³¹Si in the d5/2–s1/2–d3/2 shell model with a surface delta force

³¹Si is modelled as six protons and nine neutrons outside an inert ¹⁶O core, in the finite basis of the orbits 0d5/2, 1s1/2 and 0d3/2 at ε = 0, 0.9 and 5.1 MeV. They interact only through the surface delta force −4πA δ(Ω₁₂), with all radial integrals set to 1 and A = 0.7 MeV. Bound the ground-state energy E, the lowest of 23,558 levels.

Bounds are rounded outwards (lower ones down, upper ones up). Gaps come from the printed numbers, and each set of other percentages is rounded to sum to 100%, counting any unlisted rest.

Diagonal elements of the interaction V, in MeV:
d5/2–d5/2, J = 0…5: −2.10, −1.14, −0.48, −0.64, −0.20, −1.00
d5/2–s1/2, J = 2, 3: −0.56, −1.40 (T = 0) and −0.84, 0 (T = 1)
d5/2–d3/2, J = 1…4: −2.52, −1.00, −0.52, −1.00 (T = 0) and 0, −0.24, 0, −0.80 (T = 1)
s1/2–s1/2, J = 0, 1: −0.70, −0.70
s1/2–d3/2, J = 1, 2: −1.40, −0.84 (T = 0) and 0, −0.56 (T = 1)
d3/2–d3/2, J = 0…3: −1.40, −0.84, −0.28, −0.84
Between J = 0 pairs in d5/2, s1/2, d3/2, V ≈ [−2.10, −1.21, −1.71; −1.21, −0.70, −0.99; −1.71, −0.99, −1.40].

Average over all determinants of protons (d5/2)⁶, neutrons (d5/2)⁶ (s1/2)² (d3/2)¹. Pair counts times means of the unrounded V, isospin 0 then 1, are 21·(−0.900) + 45·(−0.420) for d5/2–d5/2, 6·(−1.050) + 18·(−0.350) for d5/2–s1/2, 3·(−1.050) + 9·(−0.350) for d5/2–d3/2, 1·(−0.700) for s1/2–s1/2 and 2·(−0.350) for s1/2–d3/2. With Σε = 6.9, this centroid, which E can't exceed, is about −51.20.

H is the sum over 105 pairs of V + (ε₁ + ε₂)/14, whose lowest eigenvalues, with their (J, T), are at least −3.961 (0, 1), −3.945 (1, 0), −2.309 (3, 0) and −2.180 (2, 1). So E ≥ 105·(−3.961) ≥ −415.91. By Sasaki's bound one pair state holds at most (15 − 1)/2 = 7 pairs, so filling the multiplets gives E ≥ 21·(−3.961) + 21·(−3.945) + 49·(−2.309) + 14·(−2.180) ≥ −309.69.

Minimizing ⟨H⟩ over two-body density matrices that obey necessary conditions gives a lower bound. Coupled to good angular momentum, the matrix has 63 entries, with ⟨T²⟩ ≥ 15/4. D, Q and G require ⟨O†O⟩ ≥ 0 for O = aa, a†a† and a†a, and T1 and T2 require ⟨O†O + OO†⟩ ≥ 0 for a†a†a† and a†a†a, in blocks labelled by the rank and isospin of O. Where a row's optimum clearly violates a block not yet imposed, one is named. The last row gives up isospin averaging, to fix exactly Z = 6 valence protons.
conditions | blocks, largest size | E ≥ | gap | violated eigenvalue | time
D | 10, 5 | −415.85 | 8188% | G(1, 0): −9.1 | 30 ms
DQ | 20, 5 | −164.21 | 2468% | G(1, 0): −3.5 | 60 ms
DG | 22, 8 | −63.16 | 172% | Q(3, 0): −0.17 | 80 ms
DQG | 32, 8 | −61.98 | 145% | T2(3/2, 1/2): −0.17 | 90 ms
+T1 | 45, 22 | −61.51 | 134% | T2(7/2, 1/2): −0.10 | 0.2 s
+T2 | 60, 66 | −59.38 | 86% | – | 1 s
+sharp Z | 64, 130 | −57.52 | 44% | – | 14 s
From above, Hartree–Fock (0.2 s) gives −52.75 and diagonalization (23,558 states, 4 s) gives −55.60. So −57.52 ≤ E ≤ −55.60 MeV, with the lower bound from the +sharp Z row, whose own certificate isn't printed. Gaps to that upper bound are shares of 4.40 MeV, the trial state's gain below the centroid.

In the trial state, the DQG certificate's squares make up its gap of 6.38 MeV (G 86%, Q 11%, D 3%). Of its 12 G blocks, these matter most. Listed, from unrounded values, are the lowest eigenvalue at the DQ optimum, the MeV lost if the block is dropped, its squares' value in the trial state, and the main transitions in its leading square.
block | eigenvalue | loss | value | transitions
(1, 0) | −3.50 | 9.4 | 0.87 | 62% d3/2→d5/2, 26% d3/2→d3/2, 6% s1/2→s1/2
(2, 1) | −0.68 | 2.4 | 1.38 | 31% s1/2→d5/2, 25% d3/2→s1/2, 16% d3/2→d5/2
(2, 0) | −2.86 | 2.3 | 0.67 | 47% d3/2→d5/2, 25% d3/2→s1/2, 8% s1/2→d3/2
(3, 0) | −3.50 | 2.2 | 0.97 | 28% s1/2→d5/2, 25% d5/2→d5/2, 23% d3/2→d5/2
(1, 1) | −0.83 | 2.1 | 1.30 | 54% d3/2→d5/2, 16% d5/2→d5/2, 13% s1/2→s1/2
(4, 0) | −2.72 | 0.079 | 0.13 | 81% d3/2→d5/2, 19% d5/2→d3/2
(3, 1) | −0.83 | 0.012 | 0.19 | 38% s1/2→d5/2, 22% d5/2→d5/2, 21% d5/2→s1/2

The orbits' occupations (uncertified), and the number of pairs in the fullest J = 0 isotriplet, with I the total spin:
optimum | d5/2 | s1/2 | d3/2 | pairs | ⟨I²⟩
DQ | 8.35 | 2.65 | 4.00 | 36.63 | −335.9
DQG | 9.58 | 2.93 | 2.50 | 3.43 | 0.02
+T1 | 9.42 | 2.97 | 2.61 | 3.49 | 0.1
+T2 | 10.09 | 3.06 | 1.85 | 2.99 | 1.6
Hartree–Fock | 10.73 | 2.94 | 1.33 | 2.50 | 11.2
diagonalization | 10.48 | 2.93 | 1.59 | 2.91 | 3.8

The lowest level of each of these spins, with the same H, has these two lower bounds and upper bound:
I | DQG | +T2, proton number fixed exactly | E ≤
1/2 | −61.94 | −57.44 | −54.02
3/2 | −61.72 | −57.15 | −55.60
5/2 | −61.34 | −56.63 | −54.23
7/2 | −60.77 | −55.86 | −53.33
9/2 | −60.02 | −54.80 | −52.05
11/2 | −59.04 | −53.42 | −50.91
13/2 | −57.82 | −51.69 | −48.79
These figures can't order I = 1/2, 5/2 or 7/2 against I = 3/2. Above the I = 3/2 level, I = 9/2 lies at 0.80 to 5.10, I = 11/2 lies at 2.18 to 6.24 and I = 13/2 lies at 3.91 to 8.36 MeV.